Sums of squares for a spin-½ chain with XYY, YYX, XX, YY and Z terms

Each site n ∈ ℤ has a spin ½, with Pauli matrices Xₙ, Yₙ, Zₙ, and

H = Σₙ [XₙYₙ₊₁Yₙ₊₂ + YₙYₙ₊₁Xₙ₊₂ + 0.25 XₙXₙ₊₁ − YₙYₙ₊₁ + 2 Zₙ].

Bound the ground-state energy per site, e, by writing H as a constant plus squares.

Bounds are rounded outwards (lower ones down, upper ones up). Gaps come from the printed numbers.

Term by term, e ≥ −5.25. Anticommuting terms do better, with a term shared among its translates where that helps: (Y₁Y₂X₃ + 0.25X₂X₃ − Y₃Y₄ + 2Z₃)² = 6.0625 and ((1/3)X₁Y₂Y₃ + (1/3)X₂Y₃Y₄ + (1/3)X₃Y₄Y₅)² = 1/3, so e ≥ −√6.0625 − √(1/3) ≥ −3.040.

A square A†A has a nonnegative mean, and a Pauli string's lies in [−1, 1]. Write ≃ for equality once summed over translates.
A = 5 + X₃ + 4Z₃ + X₂X₃ − 2Y₃Y₄ + 2Y₁Y₂X₃ + 2Y₃Y₄X₅ has A†A = 55 + 2X₂ + 10X₃ + 40Z₃ − 8X₅ + 4Y₁Y₂ + 10X₂X₃ − 20Y₃Y₄ + 20Y₁Y₂X₃ + 20Y₃Y₄X₅ ≃ 55 + 4X₁ + 40Z₁ + 10X₁X₂ − 16Y₁Y₂ + 40Y₁Y₂X₃.
B = 5 + 4Z₃ − 2Y₂Y₃ + X₁Y₂Y₃ + 2X₂Y₃Y₄ + X₃Y₄Y₅ has B†B = 51 − 4X₁ + 40Z₃ − 20Y₂Y₃ + 10X₁Y₂Y₃ + 20X₂Y₃Y₄ + 10X₃Y₄Y₅ ≃ 51 − 4X₁ + 40Z₁ − 20Y₁Y₂ + 40X₁Y₂Y₃.
The summand of H is then ≃ 0.025 A†A + 0.025 B†B − 2.65 − 0.1 Y₁Y₂, so e ≥ −2.65 − 0.1 = −2.75.

A better choice:
C = 12 + X₃ + 9Z₃ − 5Y₂Y₃ + 3X₁Y₂Y₃ + 4X₂Y₃Y₄ + 3X₃Y₄Y₅ has C†C = 285 − 30X₁ + 24X₃ + 216Z₃ − 120Y₂Y₃ + 6Y₄Y₅ + 72X₁Y₂Y₃ + 96X₂Y₃Y₄ + 72X₃Y₄Y₅ ≃ 285 − 6X₁ + 216Z₁ − 114Y₁Y₂ + 240X₁Y₂Y₃.
D = 8 + X₃ + 6Z₃ + 3X₂X₃ − 3Y₃Y₄ + 2Y₁Y₂X₃ + 2Y₃Y₄X₅ has D†D = 127 + 6X₂ + 16X₃ + 96Z₃ − 12X₅ + 4Y₁Y₂ + 48X₂X₃ − 48Y₃Y₄ + 32Y₁Y₂X₃ + 32Y₃Y₄X₅ ≃ 127 + 10X₁ + 96Z₁ + 48X₁X₂ − 44Y₁Y₂ + 64Y₁Y₂X₃.
E = 11 + X₃ + 8Z₃ − 4Y₃Y₄ + 3Y₁Y₂X₃ + 3Y₂Y₃X₄ + 3Y₃Y₄X₅ has E†E = 229 + 22X₃ + 176Z₃ − 24X₅ + 6Y₁Y₂ − 88Y₃Y₄ + 66Y₁Y₂X₃ + 66Y₂Y₃X₄ + 66Y₃Y₄X₅ ≃ 229 − 2X₁ + 176Z₁ − 82Y₁Y₂ + 198Y₁Y₂X₃.
The summand of H is then ≃ 0.00417 C†C + 0.0052 D†D + 0.00337 E†E − 2.62058 − 0.02024 X₁ + 0.00696 Z₁ + 0.0004 X₁X₂ − 0.01948 Y₁Y₂ − 0.0008 X₁Y₂Y₃ − 0.00006 Y₁Y₂X₃, so e ≥ −2.66852, after subtracting the sizes of the leftover strings.

Matrix-product states of bond dimension χ give e ≤ −2.432 (χ = 2), −2.4897 (χ = 4) and −2.4902 (χ = 8 to 32). From its unrounded means, the best has ⟨C†C⟩ = 15.3, ⟨D†D⟩ = 6.9 and ⟨E†E⟩ = 11.4. With their weights these contribute 0.064 + 0.036 + 0.038 = 0.138 to its excess of about 0.178 over −2.66852, and the leftover strings the rest. The best product state found has −2.0591, which puts the correlation energy at about 0.4311. Gaps to −2.4902 below are fractions of that.

A semidefinite program finds the best squares built from all strings, of limited length, in a window of sites, with leftover terms of H bounded by their size:

most factors | most sites spanned | window | strings | e ≥ | gap | time
1 | 1 | 4 | 13 | −4.208 | 398% | 0.02 s
1 | 1 | 12 | 37 | −4.198 | 396% | 0.04 s
2 | 2 | 4 | 40 | −2.584 | 22% | 0.04 s
2 | 2 | 10 | 112 | −2.533 | 9.9% | 0.5 s
2 | 3 | 6 | 100 | −2.509 | 4.4% | 0.3 s
3 | 3 | 4 | 112 | −2.540 | 12% | 0.2 s
3 | 3 | 6 | 208 | −2.505 | 3.4% | 2 s
2 | 3 | 10 | 184 | −2.4983 | 1.9% | 2 s

So −2.4983 ≤ e ≤ −2.4902. The lower bound comes from the row (2, 3, 10), by a separate certificate that is not printed. The row (2, 3, 6) falls from −2.509 to −2.516 when the squares may not use Yₙ anywhere, −2.515 without Xₙ, −2.512 without XₙYₙ₊₁, −2.512 without YₙXₙ₊₁, −2.512 without YₙYₙ₊₁, −2.511 without XₙXₙ₊₁, −2.511 without YₙZₙ₊₁ and −2.511 without ZₙYₙ₊₁. Other strings, which it uses no more than these, were not tested.

uncertified mean | best row's optimum | trial state
XₙYₙ₊₁Yₙ₊₂ | −0.287 | −0.273
YₙYₙ₊₁Xₙ₊₂ | −0.287 | −0.273
XₙXₙ₊₁ | −0.238 | −0.242
YₙYₙ₊₁ | 0.304 | 0.303
Zₙ | −0.781 | −0.791
Xₙ | −0.177 | −0.181